A donor in a parabolic dot and a tilted magnetic field

The dot has frequency 2 along an axis at sin²θ = 0.5 to z, and 0.25 across it, and B = 0.5 lies along z. In effective atomic units and without spin, H = ½(p + A)² + (65/64)x² + 0.03125y² + (65/64)z² + (63/32)xz − 1/r, with A = (−0.25y, 0.25x, 0). Enclose E, the lowest level with odd parity under inversion, in the 3D continuum.

Bounds, including intermediate ones, are rounded outwards (lower ones down, upper ones up). Gaps and percentages come from the printed numbers.

Expanded, H = H₀ − 1/r with H₀ = ½p² + (67/64)x² + 0.0625y² + (65/64)z² + (63/32)xz + 0.25L_z. Its normal modes have Ω⁶ − 4.375Ω⁴ + (259/256)Ω² − 1/64 = 0, or Ω = 0.1290, 0.4768 and 2.032, with one quantum of 0.1290 for the odd parity. So its spectrum in the sector starts at E₀ ≈ 1.448.

By the diamagnetic inequality, 0.32(p + A)² − 1/r ≥ −0.5/0.64. The rest of H is at least 0.8649, so E ≥ 0.0836. Giving 0.165p² to the attraction puts its level n = 2 at −0.125/0.33. Then H₀ − 0.165p² has Ω⁶ − 2.9725Ω⁴ + 0.48179Ω² − 0.0017883 = 0, or Ω = 0.061651, 0.40987 and 1.6735, with one quantum of 0.061651 for the odd parity, so it's at least 1.1341. Together, E ≥ 0.7553. From above, the trial function r e^(−λr) with nℓ, m = 2p, −1 has ⟨H⟩ = 0.5λ² − 0.5λ − 0.25 + (621/128)/λ², and λ = 1.9 gives E ≤ 1.9490.

To prove E ≥ ε, show that H − ε has no negative eigenvalue. For a share t of the kinetic energy, write H − ε = [t(p² + λ²)/2 − 1/r] + W. The bracket is diagonal in the Sturmians, which are Coulomb functions with the common exponent λ and ⟨1/r⟩ = 1. Its entries are tλn − 1, with n = radial nodes + ℓ + 1, so only the first few are negative. If W ≥ 0, then W ≥ WP(PWP)⁻¹PW for any projector P (Aronszajn), and with P on a few Sturmians that leaves a finite matrix.

Now P takes all Sturmians with n ≤ N. The upper bound is Rayleigh–Ritz's in the same shells, with its own λ, and both are checked in interval arithmetic.
N | functions | λ | t | lower | upper | gap/binding | seconds, given λ
2 | 3 | 2.1 | 0.195 | 0.841 | 1.58 | 1.4 | 0.05
3 | 6 | 1.7 | 0.245 | 0.865 | 1.45 | 1.1 | 0.06
4 | 16 | 2.5 | 0.14 | 0.886 | 1.09 | 0.39 | 0.05
6 | 47 | 3 | 0.1004 | 0.907 | 0.964 | 0.11 | 0.1
8 | 104 | 3 | 0.0988 | 0.9165 | 0.933 | 0.031 | 0.2
11 | 250 | 3 | 0.0983 | 0.91905 | 0.9229 | 0.0073 | 0.9
14 | 511 | 4 | 0.0596 | 0.91946 | 0.91987 | 7.8e-4 | 5
With E₀ ≈ 1.448126, the binding energy obeys 0.52825 ≤ E₀ − E ≤ 0.52867, and relative gaps use its lower end. The earlier lower bounds fall short of the best upper one by 158% (diamagnetic inequality) and 31% (shared kinetic energy). For a host like ZnO (mass 0.27, permittivity 8) the energy unit is 115 meV, so this level lies about 60.7 meV below E₀ at 134 T.

Keeping only the lowest angular momenta, at N = 11 and the same λ, with t searched afresh:
max ℓ | its weight in ψ at N = 14 (uncertified) | lower | upper
1 | 0.8075 | 0.850 | 1.41
3 | 0.1527 | 0.902 | 1.05
5 | 0.0316 | 0.9148 | 0.958
7 | 0.0066 | 0.9183 | 0.931

The best Ritz function's moments (uncertified), with the first trial's in brackets, are ⟨1/r⟩ ≈ 0.595 (0.950), ⟨x²⟩ ≈ 1.21 (0.831), ⟨y²⟩ ≈ 2.16 (0.831), ⟨z²⟩ ≈ 1.18 (0.416), ⟨xz⟩ ≈ −0.955 (0) and ⟨L_z⟩ ≈ −0.922 (−1.00).

Other levels, bounded the same way:
sector | level | lower | upper | level − E ≥ | ≤
even ℓ | 1 | 0.21383 | 0.21387 | −0.70604 | −0.70559

Varying a factor on the confining frequencies:
factor | E₀ | binding at least | at most
0.3 | 0.5391 | 0.41939 | 0.41983
0.7 | 1.038 | 0.4791 | 0.4808
1 | 1.448 | 0.52825 | 0.52867
1.4 | 2.017 | 0.5849 | 0.5928